One electron on the bare nuclei of C₂H₃P (SMILES C#CP)

The 6 nuclei of C₂H₃P are fixed by this idealized Z-matrix, in bohr and degrees:
C1
C2 C1 2.25
P3 C2 3.45 C1 180
H4 C1 2 C2 180
H5 P3 2.65 C2 98
H6 P3 2.65 C2 98 H5 −95
One nonrelativistic electron in ℝ³ has H = −½Δ − Σ Zᵢ/rᵢ in atomic units. We enclose the deepest levels of this ion, C₂H₃P²⁹⁺.

Bounds are rounded outwards (lower ones down, upper ones up). Percentages come from the printed numbers.

Near a nucleus Z, the other 5 attract by Φ + U₁ + U₂ + …, where the multipole Uₗ has the angular mean square (Mₗrˡ)²/(2l+1), so M₁ is the field. Its 1s level should be near e = −Z²/2 − Φ. Distances are shown rounded, but all sums use them unrounded.
P3: Φ = 6/5.7 + 6/3.45 + 1/7.7 + 2×1/2.65 ≈ 3.676, so e ≈ −116.176. The fields, 0.50 from C2, 0.18 from C1, 0.14 from H5, 0.14 from H6 and 1 more, combine to M₁ = 0.693; M₂ = 0.131 and M₃ = 0.063.

Cutting space into disjoint balls and their exterior, with Neumann conditions, lowers every level. For a nucleus alone in a ball of radius d, the slopes of hydrogen's regular s and p solutions at Zd give floors, in units of Z²: P (d = 1) has its first two levels above −0.501×225 and −0.126×225; C (d = 0.8) has no level under −0.509×36; H (d = 0.6) has no level under −2.557. In P3's ball the others attract by at most Σ Z/(distance − 1) ≈ 6/4.7 + 6/2.45 + 1/6.7 + 2×1/1.65, which rounds up to 5.1. The exterior's potential is harmonic, so it is lowest on some ball's surface. For each ball, here are that attraction, the floors under its first two levels, and the floor under the potential on its surface.
ball | others | first | second | surface
C1 | 8.4 | −26.8 | – | −15.9
C2 | 10.7 | −29.1 | – | −18.2
P3 | 5.1 | −117.9 | −33.5 | −20.1
H5 (the worst H) | 10.3 | −12.9 | – | −12.0
So at most one level lies under ρ = −33.5, set by P3's second level, and the ground energy is at least −117.9, against −450 for the united atom. The balls tried give no ρ a full hartree above the 1s levels of C, so those aren't enclosed.

With that count, Temple's lower bound lies about σ²/(−33.5 − e) under the energy of a trial function with variance σ². A plain 1s has σ² ≈ M₁²/Z² + 9M₂²/2Z⁴ + 45M₃²/Z⁶. The factor 1 + Σ Uₗ(1/(lZ²) + r/((l+1)Z)), over l ≤ L, cancels those multipoles and gains about 9M₁²/4Z⁴ + 15M₂²/2Z⁶ + 525M₃²/8Z⁸.
P3: σ² ≈ 0.693²/225 + 0.131²/11250 + 0.063²/253125 ≈ 0.0021, and with every remainder bounded it is at most 0.0022, costing 0.0022/82.7 = 2.7×10⁻⁵. Polarizing gains 2.1×10⁻⁵ + 1.1×10⁻⁸ + 1.0×10⁻¹⁰, and leaves σ² ≤ 1.7×10⁻⁶, 2.0×10⁻⁸, 3.5×10⁻⁹ for L = 1, 2, 3.

Temple's and Ritz's bounds take 70 ms of interval arithmetic. The table has the level's enclosure without polarization, its widths before rounding as L grows, and the best enclosure.
level | near | L=0 | widths at L=1, 2, 3 | best | width/Φ
1 | P3 | [−116.176375, −116.176349] | 2×10⁻⁸, 2×10⁻¹⁰, 5×10⁻¹¹ | [−116.176370465, −116.176370464] | 3×10⁻⁸%

To more digits P3's e is in [−116.1763492, −116.1763491], so level 1 lies between 2.12×10⁻⁵ and 2.14×10⁻⁵ below it. The balls' −117.9 was 1.5% too low.